Example 1. Bounds on the energy as C2–N changes: the molecule C₂HNO (SMILES C#CN=O), in the valence orbitals of 6-31G

The molecule C₂HNO (SMILES C#CN=O, with its heavy atoms numbered from the left). Its nuclei are fixed at these points, in Å:
C1 0.073 −1.825 0
C2 0.042 −0.607 0
N −0.408 0.619 0
O 0.247 1.641 0
H 0.183 −2.87 0
We keep 20 electrons in 17 localized RHF/6-31G valence orbitals, freeze 8 core electrons and leave out everything beyond the span of the intrinsic atomic orbitals (built on a minimal ANO-RCC basis). They are 10 filled and 7 empty valence. We vary C2–N, and find the orbitals anew at each point.

At each point H is the Hamiltonian in those orbitals, defined by its integrals rounded to doubles, and E₀ is its lowest singlet energy, in this finite basis and not the continuum. Energies are in millihartree, measured from −205.33118 hartree. Hartree–Fock means the solution that our iterations reach, which need not be the lowest. Bounds are proved, rounding errors included, and other numbers are only computed. The bounds are rounded outwards, and the windows between them come from the printed numbers. A solve can stop short of its optimum, usually by under 0.1 millihartree, so two solves of the same program can differ slightly.

A lower bound L comes from a semidefinite program that writes H − L as a sum of squares, plus terms that vanish at this electron number and spin. The P, Q and G conditions supply the squares O†O in which O is a sum of terms a_p a_q (P), of terms a†_p a†_q (Q), or of terms a†_p a_q and a constant (G). The T2′ condition supplies (C + u)†(C + u) + (C + v)(C + v)†, whose three-body parts cancel. Here C is a sum of cubic terms a†_p a_q a_r, and u and v are sums of single annihilators. The T1 condition supplies C†C + CC† with C a sum of terms a_p a_q a_r. For a singlet, T1 and T2′ each split by the spin of C, into a doublet and a quartet part. The quartet part of T2′ has no u or v, so it is plain T2. The dual program minimizes the energy over one- and two-electron density matrices that give the vanishing terms a zero mean and no allowed square a negative one. No real state need have these relaxed density matrices. A square's mean is a quadratic form in its coefficients, so each condition says that this form's matrix has no negative eigenvalue. To write it, we normal-order the terms with respect to Hartree–Fock, and count distinct products of spin-orbital operators as orthonormal.

In the tables of lower bounds, each row adds its own conditions to P, Q and G. T2′ there means its doublet part. Some rows restrict the index triples pqr of C, but not u and v. Occupied means filled in Hartree–Fock. Before the bound comes the lowest eigenvalue of the added matrix at the relaxed density matrices of P, Q and G (in the last row, of T1 and the T2 quartet at those of T2′), in thousandths. A negative eigenvalue is a violation, and any above −0.05 is shown as 0. The charge is the net charge of N and O, from intrinsic atomic orbitals (built on a minimal ANO-RCC basis), with each outer orbital counted on its own atom.

Upper bounds come from selected-CI trial states of up to about a million determinants. For each state we try two or more choices of orbitals and starting point, suggested by a rough solve with the whole T2′ doublet, and keep the most promising. The number in brackets after each upper bound is the state's second-order perturbation correction, which estimates how far the bound is from the truth, unless the search has missed a lower state. Where a second-order correction has too many terms to sum, we estimate it from a random sample of them. After the rough solve, each solve starts near the trial state's density matrices or from an earlier solution, so a relaxed value that hardly affects the lower bound can stay too close to the trial state's.

To gauge the correlation, we look at some of the strongest pair excitations, which move both electrons of a filled orbital i to an empty one a. Each couples to Hartree–Fock by K = (ia|ia) and lies Δ above it, so mixing in that one alone changes the energy by Δ/2 − √(Δ²/4 + K²). We also test some standard approximations, for the same H, against the bounds, and round them towards the bounds. The Hartree–Fock and coupled-cluster equations have several solutions, and we give the ones that our iterations reach. Our Hartree–Fock solution need not be the lowest, and the approximations' errors depend on it. A leading U means that the method starts from unrestricted Hartree–Fock. Such a method mixes spins, so it may describe a lower state of another spin. We seek an unrestricted Hartree–Fock solution from ten random starts, go on with the most promising, and give it wherever it converges to more than 0.1 below the restricted one. We discard a search that doesn't converge, even if it has already gone far lower.

At 1.31 Å.
Hartree–Fock gives 0.0, and unrestricted −10.7 with ⟨S²⟩ = 0.60.
Pair excitations: πz(N–O) → πz*(N–O) has K = 176 and Δ = 824, which give −36.0; π(C1–C2) → π*(C1–C2) has K = 138 and Δ = 820, which give −22.6.
Approximations: MP2 −236.4, CCSD −266.8, CCSD(T) −272.4, UMP2 −196.6, UCCSD −265.3, UCCSD(T) −271.3.
The trial state has the natural occupations …, 1.93, 1.88, 0.14, 0.08, … and the charge −0.07, and gives E₀ ≤ −274.7 (−0.14).
conditions | T2′ triples | lowest eigenvalue | E₀ ≥ | window | relaxed charge
P, Q and G alone | 0 | – | −354.2 | 79.5 | −0.06
T1 | – | −21.1 | −323.7 | 49.0 | −0.06
T2′ with q and r occupied | 1700 | −32.0 | −326.4 | 51.7 | −0.05
T2′ with p occupied | 2890 | −31.2 | −307.1 | 32.4 | −0.08
T2′ with q or r occupied | 4080 | −43.7 | −288.5 | 13.8 | −0.06
T2′ in full | 4913 | −51.4 | −279.2 | 4.5 | −0.07
T2′, T1 and the T2 quartet | – | 0 | −279.2 | 4.5 | −0.07
Too high: MP2 by at least 38.3, CCSD by at least 7.9, CCSD(T) by at least 2.3, UMP2 by at least 78.1, UCCSD by at least 9.4 and UCCSD(T) by at least 3.4.

At 1.50 Å, where the nuclei that differ from the full geometry above are at N −0.475 0.801 0; O 0.18 1.824 0.
Hartree–Fock gives 9.6, and unrestricted 1.5 with ⟨S²⟩ = 0.53.
Pair excitations: πz(N–O) → πz*(N–O) has K = 188 and Δ = 752, which give −44.4; π(C1–C2) → π*(C1–C2) has K = 141 and Δ = 778, which give −24.8.
Approximations: MP2 −241.7, CCSD −271.8, CCSD(T) −277.2, UMP2 −200.0, UCCSD −271.4, UCCSD(T) −276.6.
The trial state has the natural occupations …, 1.93, 1.89, 0.13, 0.08, … and the charge −0.01, and gives E₀ ≤ −279.9 (−0.15).
conditions | T2′ triples | lowest eigenvalue | E₀ ≥ | window | relaxed charge
P, Q and G alone | 0 | – | −356.7 | 76.8 | −0.01
T1 | – | −22.8 | −327.5 | 47.6 | 0.00
T2′ with q and r occupied | 1700 | −33.3 | −329.7 | 49.8 | 0.00
T2′ with p occupied | 2890 | −31.0 | −311.0 | 31.1 | −0.02
T2′ with q or r occupied | 4080 | −45.7 | −293.3 | 13.4 | −0.01
T2′ in full | 4913 | −54.3 | −284.4 | 4.5 | −0.01
T2′, T1 and the T2 quartet | – | −0.4 | −284.4 | 4.5 | −0.01
Too high: MP2 by at least 38.2, CCSD by at least 8.1, CCSD(T) by at least 2.7, UMP2 by at least 79.9, UCCSD by at least 8.5 and UCCSD(T) by at least 3.3.

At 1.75 Å, where the nuclei that differ from the full geometry above are at N −0.562 1.036 0; O 0.093 2.059 0.
Hartree–Fock gives 50.4, and unrestricted 39.1 with ⟨S²⟩ = 0.80.
Pair excitations: πz(N–O) → πz*(N–O) has K = 192 and Δ = 725, which give −47.7; σ(C2–N) → σ*(C2–N) has K = 177 and Δ = 1138, which give −26.9.
Approximations: MP2 −222.5, CCSD −252.3, CCSD(T) −259.7, UMP2 −160.6, UCCSD −251.2, UCCSD(T) −257.9.
The trial state has the natural occupations …, 1.91, 1.90, 0.12, 0.12, … and the charge 0.09, and gives E₀ ≤ −262.9 (−0.16).
conditions | T2′ triples | lowest eigenvalue | E₀ ≥ | window | relaxed charge
P, Q and G alone | 0 | – | −337.9 | 75.0 | 0.09
T1 | – | −23.9 | −309.6 | 46.7 | 0.09
T2′ with q and r occupied | 1700 | −35.2 | −312.2 | 49.3 | 0.09
T2′ with p occupied | 2890 | −38.5 | −295.7 | 32.8 | 0.08
T2′ with q or r occupied | 4080 | −49.2 | −276.5 | 13.6 | 0.09
T2′ in full | 4913 | −60.6 | −267.8 | 4.9 | 0.09
T2′, T1 and the T2 quartet | – | −1.2 | −267.8 | 4.9 | 0.09
Too high: MP2 by at least 40.4, CCSD by at least 10.6, CCSD(T) by at least 3.2, UMP2 by at least 102.3, UCCSD by at least 11.7 and UCCSD(T) by at least 5.0.

At 2.10 Å, where the nuclei that differ from the full geometry above are at N −0.682 1.365 0; O −0.027 2.388 0.
Hartree–Fock gives 104.7, and unrestricted 53.6 with ⟨S²⟩ = 1.45.
Pair excitations: πz(N–O) → πz*(N–O) has K = 193 and Δ = 728, which give −48.0; σ(C2–N) → σ*(C2–N) has K = 171 and Δ = 669, which give −41.2.
Approximations: MP2 −198.4, CCSD −224.9, CCSD(T) −237.3, UMP2 −123.5, UCCSD −221.8, UCCSD(T) −228.6.
The trial state has the natural occupations …, 1.90, 1.80, 0.24, 0.11, … and the charge 0.16, and gives E₀ ≤ −240.7 (−0.13).
conditions | T2′ triples | lowest eigenvalue | E₀ ≥ | window | relaxed charge
P, Q and G alone | 0 | – | −316.6 | 75.9 | 0.18
T1 | – | −31.8 | −286.5 | 45.8 | 0.17
T2′ with q and r occupied | 1700 | −29.4 | −292.4 | 51.7 | 0.18
T2′ with p occupied | 2890 | −40.7 | −278.9 | 38.2 | 0.17
T2′ with q or r occupied | 4080 | −47.1 | −255.8 | 15.1 | 0.18
T2′ in full | 4913 | −59.8 | −246.0 | 5.3 | 0.16
T2′, T1 and the T2 quartet | – | −1.9 | −245.9 | 5.2 | 0.16
Too high: MP2 by at least 42.3, CCSD by at least 15.8, CCSD(T) by at least 3.4, UMP2 by at least 117.2, UCCSD by at least 18.9 and UCCSD(T) by at least 12.1.

At 2.50 Å, where the nuclei that differ from the full geometry above are at N −0.82 1.74 0; O −0.165 2.763 0.
Hartree–Fock gives 155.9, and unrestricted 58.1 with ⟨S²⟩ = 1.66.
Pair excitations: σ(C2–N) → σ*(C2–N–O) has K = 165 and Δ = 466, which give −52.5; πz(N–O) → πz*(N–O) has K = 191 and Δ = 745, which give −46.1.
Approximations: MP2 −174.4, CCSD −196.6, CCSD(T) −215.7, UMP2 −111.7, UCCSD −200.8, UCCSD(T) −204.9.
The trial state has the natural occupations …, 1.90, 1.64, 0.40, 0.11, … and the charge 0.12, and gives E₀ ≤ −217.4 (−0.18).
conditions | T2′ triples | lowest eigenvalue | E₀ ≥ | window | relaxed charge
P, Q and G alone | 0 | – | −296.3 | 78.9 | 0.21
T1 | – | −35.3 | −263.6 | 46.2 | 0.17
T2′ with q and r occupied | 1700 | −27.4 | −274.3 | 56.9 | 0.21
T2′ with p occupied | 2890 | −28.8 | −261.9 | 44.5 | 0.20
T2′ with q or r occupied | 4080 | −45.7 | −236.9 | 19.5 | 0.20
T2′ in full | 4913 | −55.0 | −224.3 | 6.9 | 0.17
T2′, T1 and the T2 quartet | – | −5.1 | −223.6 | 6.2 | 0.15
Too high: MP2 by at least 43.0, CCSD by at least 20.8, CCSD(T) by at least 1.7, UMP2 by at least 105.7, UCCSD by at least 16.6 and UCCSD(T) by at least 12.5.

At 3.05 Å, where the nuclei that differ from the full geometry above are at N −1.009 2.257 0; O −0.354 3.28 0.
Hartree–Fock gives 209.4, and unrestricted 62.4 with ⟨S²⟩ = 1.75.
Pair excitations: σ(C2–N) → σ*(C2–N–O) has K = 164 and Δ = 377, which give −61.4; πz(N–O) → πz*(N–O) has K = 188 and Δ = 765, which give −43.7.
Approximations: MP2 −152.0, CCSD −172.4, CCSD(T) −205.4, UMP2 −103.3, UCCSD −189.2, UCCSD(T) −191.8.
The trial state has the natural occupations …, 1.90, 1.40, 0.64, 0.11, … and the charge 0.04, and gives E₀ ≤ −198.8 (−0.06).
conditions | T2′ triples | lowest eigenvalue | E₀ ≥ | window | relaxed charge
P, Q and G alone | 0 | – | −279.6 | 80.8 | 0.21
T1 | – | −36.5 | −245.1 | 46.3 | 0.14
T2′ with q and r occupied | 1700 | −24.2 | −260.2 | 61.4 | 0.20
T2′ with p occupied | 2890 | −27.5 | −247.6 | 48.8 | 0.21
T2′ with q or r occupied | 4080 | −43.2 | −224.1 | 25.3 | 0.19
T2′ in full | 4913 | −53.6 | −210.9 | 12.1 | 0.18
T2′, T1 and the T2 quartet | – | −13.5 | −207.7 | 8.9 | 0.13
Too high: MP2 by at least 46.8, CCSD by at least 26.4, UMP2 by at least 95.5, UCCSD by at least 9.6 and UCCSD(T) by at least 7.0. Between the bounds or within 0.1 of them: CCSD(T).

The best bounds put the energy relative to 1.31 Å in these intervals.
point | at least | at most
1.50 Å | −9.7 | −0.7
1.75 Å | 6.9 | 16.3
2.10 Å | 28.8 | 38.5
2.50 Å | 51.1 | 61.8
3.05 Å | 67.0 | 80.4
They prove that 1.50 Å is the lowest of these points.

Example 2. Bounds on the energy as N–O4 changes: methyl nitrite, in the valence orbitals of 6-31G

The definitions and methods carry over from above, with every symbol now referring to this example.

Methyl nitrite (CH₃NO₂, SMILES CON=O, with its heavy atoms numbered from the left). Its nuclei are fixed at these points, in Å:
C −0.408 1.311 0
O2 0.723 0.447 0
N 0.523 −0.87 0
O4 −0.618 −1.24 0
H5 −1.018 1.127 0.888
H6 −0.011 2.321 0
H7 −1.018 1.127 −0.888
We keep 24 electrons in 19 localized RHF/6-31G valence orbitals, freeze 8 core electrons and leave out everything beyond the span of the intrinsic atomic orbitals (built on a minimal ANO-RCC basis). They are 12 filled and 7 empty valence. We vary N–O4, and find the orbitals anew at each point.

Energies are in millihartree, measured from −243.53002 hartree.

The charge is the net charge of O4, from intrinsic atomic orbitals (built on a minimal ANO-RCC basis), with each outer orbital counted on its own atom.

Our Hartree–Fock solution need not be the lowest, and the approximations' errors depend on it.

At 1.20 Å.
Hartree–Fock gives 0.0.
Pair excitations: πz(N–O4) → πz*(N–O4) has K = 173 and Δ = 831, which give −34.6; σ(O2–N) → σ*(O2–N) has K = 204 and Δ = 2142, which give −19.3.
Approximations: MP2 −208.6, CCSD −243.5, CCSD(T) −251.6.
The trial state has the natural occupations …, 1.96, 1.93, 0.11, 0.05, … and the charge −0.27, and gives E₀ ≤ −252.9 (−0.28).
conditions | T2′ triples | lowest eigenvalue | E₀ ≥ | window | relaxed charge
P, Q and G alone | 0 | – | −317.0 | 64.1 | −0.27
T1 | – | −11.8 | −293.6 | 40.7 | −0.26
T2′ with p occupied | 4332 | −25.3 | −274.2 | 21.3 | −0.27
T2′ in full | 6859 | −35.7 | −255.9 | 3.0 | −0.27
T2′, T1 and the T2 quartet | – | 0 | −255.9 | 3.0 | −0.27
Too high: MP2 by at least 44.3, CCSD by at least 9.4 and CCSD(T) by at least 1.3.

At 1.35 Å, where the nuclei that differ from the full geometry above are at O4 −0.762 −1.286 0.
Hartree–Fock gives 28.8, and unrestricted 17.6 with ⟨S²⟩ = 0.54.
Pair excitations: πz(N–O4) → πz*(N–O4) has K = 160 and Δ = 721, which give −33.9; σ(N–O4) → σ*(N–O4) has K = 210 and Δ = 2056, which give −21.2.
Approximations: MP2 −200.6, CCSD −235.0, CCSD(T) −246.0, UMP2 −160.4, UCCSD −237.0, UCCSD(T) −244.2.
The trial state has the natural occupations …, 1.95, 1.90, 0.14, 0.06, … and the charge −0.31, and gives E₀ ≤ −247.9 (−0.37).
conditions | T2′ triples | lowest eigenvalue | E₀ ≥ | window | relaxed charge
P, Q and G alone | 0 | – | −317.2 | 69.3 | −0.30
T1 | – | −14.7 | −292.8 | 44.9 | −0.30
T2′ with p occupied | 4332 | −26.3 | −272.3 | 24.4 | −0.31
T2′ in full | 6859 | −37.9 | −251.7 | 3.8 | −0.31
T2′, T1 and the T2 quartet | – | 0 | −251.7 | 3.8 | −0.31
Too high: MP2 by at least 47.3, CCSD by at least 12.9, CCSD(T) by at least 1.9, UMP2 by at least 87.5, UCCSD by at least 10.9 and UCCSD(T) by at least 3.7.

At 1.55 Å, where the nuclei that differ from the full geometry above are at O4 −0.951 −1.348 0.
Hartree–Fock gives 88.5, and unrestricted 45.6 with ⟨S²⟩ = 1.00.
Pair excitations: σ(N–O4) → σ*(N–O4) has K = 196 and Δ = 1454, which give −26.0; σ(O2–N) → σ*(O2–N) has K = 206 and Δ = 2100, which give −20.0.
Approximations: MP2 −137.1, CCSD −194.0, CCSD(T) −210.6, UMP2 −106.8, UCCSD −199.3, UCCSD(T) −208.6.
The trial state has the natural occupations …, 1.90, 1.84, 0.20, 0.11, … and the charge −0.32, and gives E₀ ≤ −212.8 (−0.48).
conditions | T2′ triples | lowest eigenvalue | E₀ ≥ | window | relaxed charge
P, Q and G alone | 0 | – | −288.4 | 75.6 | −0.32
T1 | – | −20.3 | −263.4 | 50.6 | −0.32
T2′ with p occupied | 4332 | −29.1 | −241.9 | 29.1 | −0.33
T2′ in full | 6859 | −43.9 | −218.8 | 6.0 | −0.33
T2′, T1 and the T2 quartet | – | 0 | −218.8 | 6.0 | −0.33
Too high: MP2 by at least 75.7, CCSD by at least 18.8, CCSD(T) by at least 2.2, UMP2 by at least 106.0, UCCSD by at least 13.5 and UCCSD(T) by at least 4.2.

At 1.80 Å, where the nuclei that differ from the full geometry above are at O4 −1.19 −1.425 0.
Hartree–Fock gives 136.6. Our unrestricted search doesn't converge to a solution more than 0.1 lower here, so we discard it, however low it has gone.
Pair excitations: σ(O2–N) → σ*(O2–N) has K = 206 and Δ = 2103, which give −20.0; σ(N–O4) → σ*(N–O4) has K = 142 and Δ = 1351, which give −14.8.
Approximations: MP2 −48.5, CCSD −147.2, CCSD(T) −171.2.
The trial state has the natural occupations …, 1.81, 1.68, 0.36, 0.20, … and the charge −0.26, and gives E₀ ≤ −168.6 (−0.68).
conditions | T2′ triples | lowest eigenvalue | E₀ ≥ | window | relaxed charge
P, Q and G alone | 0 | – | −250.5 | 81.9 | −0.30
T1 | – | −36.9 | −225.3 | 56.7 | −0.29
T2′ with p occupied | 4332 | −34.8 | −203.7 | 35.1 | −0.29
T2′ in full | 6859 | −64.5 | −178.5 | 9.9 | −0.28
T2′, T1 and the T2 quartet | – | 0 | −178.5 | 9.9 | −0.28
Too high: MP2 by at least 120.1 and CCSD by at least 21.4. Between the bounds or within 0.1 of them: CCSD(T).

At 2.10 Å, where the nuclei that differ from the full geometry above are at O4 −1.475 −1.517 0.
Hartree–Fock gives 164.2. Our unrestricted search doesn't converge to a solution more than 0.1 lower here, so we discard it, however low it has gone.
Pair excitations: σ(O2–N) → σ*(O2–N) has K = 205 and Δ = 2126, which give −19.6; σ(C–H7) → σ*(C–H7) has K = 158 and Δ = 1702, which give −14.5.
Approximations: MP2 −1.1, CCSD −41.8, CCSD(T) −51.0.
The trial state has the natural occupations …, 1.59, 1.33, 0.68, 0.42, … and the charge −0.12, and gives E₀ ≤ −141.0 (−0.42).
conditions | T2′ triples | lowest eigenvalue | E₀ ≥ | window | relaxed charge
P, Q and G alone | 0 | – | −220.1 | 79.1 | −0.23
T1 | – | −28.7 | −195.6 | 54.6 | −0.22
T2′ with p occupied | 4332 | −45.2 | −178.5 | 37.5 | −0.22
T2′ in full | 6859 | −71.5 | −152.4 | 11.4 | −0.19
T2′, T1 and the T2 quartet | – | −1.9 | −152.3 | 11.3 | −0.19
Too high: MP2 by at least 139.9, CCSD by at least 99.2 and CCSD(T) by at least 90.0.

At 2.45 Å, where the nuclei that differ from the full geometry above are at O4 −1.807 −1.625 0.
Hartree–Fock gives 180.0. Our unrestricted search doesn't converge to a solution more than 0.1 lower here, so we discard it, however low it has gone.
Pair excitations: pz(O4) → p′(O4) has K = 39 and Δ = 43, which give −23.0; p(O4) → p′(O4) has K = 39 and Δ = 44, which give −22.8.
Approximations: MP2 24.6, CCSD −28.3, CCSD(T) −35.2.
The trial state has the natural occupations …, 1.33, 1.01, 1.00, 0.68, … and the charge −0.04, and gives E₀ ≤ −132.3 (−0.25).
conditions | T2′ triples | lowest eigenvalue | E₀ ≥ | window | relaxed charge
P, Q and G alone | 0 | – | −205.5 | 73.2 | −0.17
T1 | – | −29.4 | −180.6 | 48.3 | −0.16
T2′ with p occupied | 4332 | −45.3 | −167.8 | 35.5 | −0.16
T2′ in full | 6859 | −80.3 | −143.1 | 10.8 | −0.13
T2′, T1 and the T2 quartet | – | −4.5 | −142.6 | 10.3 | −0.13
Too high: MP2 by at least 156.9, CCSD by at least 104.0 and CCSD(T) by at least 97.1.

The best bounds put the energy relative to 1.20 Å in these intervals.
point | at least | at most
1.35 Å | 1.2 | 8.0
1.55 Å | 34.1 | 43.1
1.80 Å | 74.4 | 87.3
2.10 Å | 100.6 | 114.9
2.45 Å | 110.3 | 123.6
They prove that 1.20 Å is the lowest of these points.